Ground state of a quantum graph with three independent loops and ten Dirichlet ends

The wires are AB, AC, BD, CM, DE, DF, EH, FG, FI, GH, HJ, IK, JM, KL, KN, LN, AO, BO, CO, EO, GO, IO, JO, LO, MO, NO of length 1. On each, the Hamiltonian is −d²/dx². At an end marked O, ψ = 0. At the vertices A to N, ψ is continuous and its outgoing slopes add up to zero. Bound the lowest level λ₁.

Bounds are rounded outwards (lower ones down, upper ones up), and the tabulated energies are rounded up. Gaps come from the printed bounds.

The total length is 26, and every point has two routes to O that share no wire, so rearrangement onto an interval gives λ₁ ≥ π²/676 ≥ 0.0146.

The torsion function w solves −w″ = 1. Its vertex values, named after the vertices, obey Σ(own − neighbour's)/ℓ = Σℓ/2, summed over a vertex's wires, of lengths ℓ:

6A − 2B − 2C = 3
−2A + 6B − 2D = 3
−2A + 6C − 2M = 3
−2B + 6D − 2E − 2F = 3
−2D + 6E − 2H = 3
−2D + 6F − 2G − 2I = 3
−2F + 6G − 2H = 3
−2E − 2G + 6H − 2J = 3
−2F + 6I − 2K = 3
−2H + 6J − 2M = 3
−2I + 6K − 2L − 2N = 3
−2K + 6L − 2N = 3
−2C − 2J + 6M = 3
−2K − 2L + 6N = 3

So (A, B, C, D, E, F, G, H, I, J, K, L, M, N) = (162, 195, 153, 285, 228, 294, 231, 261, 228, 186, 252, 195, 159, 195)/92.

wire | ℓ | w, with x from the first end | maximum | ∫w | ∫w²
AB | 1 | 81/46 + 79x/92 − x²/2 | 2.130 at x = 79/92 | 2.02355 | 4.1069
AC | 1 | 81/46 + 37x/92 − x²/2 | 1.842 at x = 37/92 | 1.79529 | 3.2253
BD | 1 | 195/92 + 34x/23 − x²/2 | 3.098 at D | 2.69203 | 7.3282
CM | 1 | 153/92 + 13x/23 − x²/2 | 1.823 at x = 13/23 | 1.77899 | 3.1665
DE | 1 | 285/92 − 11x/92 − x²/2 | 3.098 at D | 2.87138 | 8.2782
DF | 1 | 285/92 + 55x/92 − x²/2 | 3.2765 at x = 55/92 | 3.23007 | 10.4356
EH | 1 | 57/23 + 79x/92 − x²/2 | 2.847 at x = 79/92 | 2.74094 | 7.5249
FG | 1 | 147/46 − 17x/92 − x²/2 | 147/46 at F | 2.93659 | 8.6641
FI | 1 | 147/46 − 5x/23 − x²/2 | 147/46 at F | 2.92029 | 8.5724
GH | 1 | 231/92 + 19x/23 − x²/2 | 2.852 at x = 19/23 | 2.75725 | 7.6127
HJ | 1 | 261/92 − 29x/92 − x²/2 | 2.837 at H | 2.51268 | 6.3703
IK | 1 | 57/23 + 35x/46 − x²/2 | 2.768 at x = 35/46 | 2.69203 | 7.2541
JM | 1 | 93/46 + 19x/92 − x²/2 | 2.043 at x = 19/92 | 47/24 | 3.8436
KL | 1 | 63/23 − 11x/92 − x²/2 | 63/23 at K | 2.51268 | 6.3469
KN | 1 | 63/23 − 11x/92 − x²/2 | 63/23 at K | 2.51268 | 6.3469
LN | 1 | 195/92 + x/2 − x²/2 | 2.245 at x = 1/2 | 2.20290 | 4.8542
AO | 1 | 81/46 − 29x/23 − x²/2 | 81/46 at A | 0.96377 | 1.1886
BO | 1 | 195/92 − 149x/92 − x²/2 | 2.120 at B | 1.14312 | 1.6825
CO | 1 | 153/92 − 107x/92 − x²/2 | 1.663 at C | 0.91486 | 1.0688
EO | 1 | 57/23 − 91x/46 − x²/2 | 57/23 at E | 1.32246 | 2.2621
GO | 1 | 231/92 − 185x/92 − x²/2 | 2.511 at G | 1.33877 | 2.3191
IO | 1 | 57/23 − 91x/46 − x²/2 | 57/23 at I | 1.32246 | 2.2621
JO | 1 | 93/46 − 35x/23 − x²/2 | 93/46 at J | 1.09420 | 1.5393
LO | 1 | 195/92 − 149x/92 − x²/2 | 2.120 at L | 1.14312 | 1.6825
MO | 1 | 159/92 − 113x/92 − x²/2 | 1.728 at M | 0.94746 | 1.1480
NO | 1 | 195/92 − 149x/92 − x²/2 | 2.120 at N | 1.14312 | 1.6825

For a positive function, the least value of −w″/w is a lower bound (Barta), so λ₁ ≥ 1/max w ≥ 0.3052. As a trial state, w gives λ₁ ≤ ∫w/∫w² ≈ 51.4710/120.766, at most 0.4263.

Grounding one more vertex (ψ = 0 there) gives a lowest level of at most λ₂. The new torsion function peaks at 3.051 for A, 2.711 for B, 3.165 for C, 2.443 for D, 2.601 for E, 53/25 for F, 2.490 for G, 2.594 for H, 2.550 for I, 3.017 for J, 2.907 for K, 3.099 for L, 3.162 for M and 3.099 for N. With F grounded it has A = 102/67, B = 411/268, C = 411/268, D = 423/268, E = 114/67, G = 315/268, H = 543/268, I = 6/5, J = 114/67, K = 21/10, L = 9/5, M = 423/268, N = 9/5 and peaks on KL and on KN, so Barta gives λ₂ ≥ 0.471.

The energy of w is 51.4710/120.766 ≈ 0.426204, and its variance is 26/120.766 − 0.426204² ≈ 0.03364. Temple's bound is 0.426204 − 0.03364/(0.471 − 0.426204), which leaves nothing. Each further step solves −v″ = w and replaces w by v. The table gives its energy and variance, and Temple's bound both with λ₂ ≥ 0.471 and with λ₂ ≥ 0.596, which an exact count of levels proves.

step | upper | variance | lower, with 0.471 | with 0.596 | smaller gap/upper | time so far
1 | 0.4263 | 0.03364 | no bound | 0.2280 | 47% | <1 ms
2 | 0.41312 | 0.001404 | 0.3888 | 0.4054 | 1.9% | 3 ms
3 | 0.41111 | 0.000245 | 0.4070 | 0.4097 | 0.34% | 6 ms
4 | 0.410749 | 4.43×10⁻⁵ | 0.41001 | 0.41050 | 0.061% | 10 ms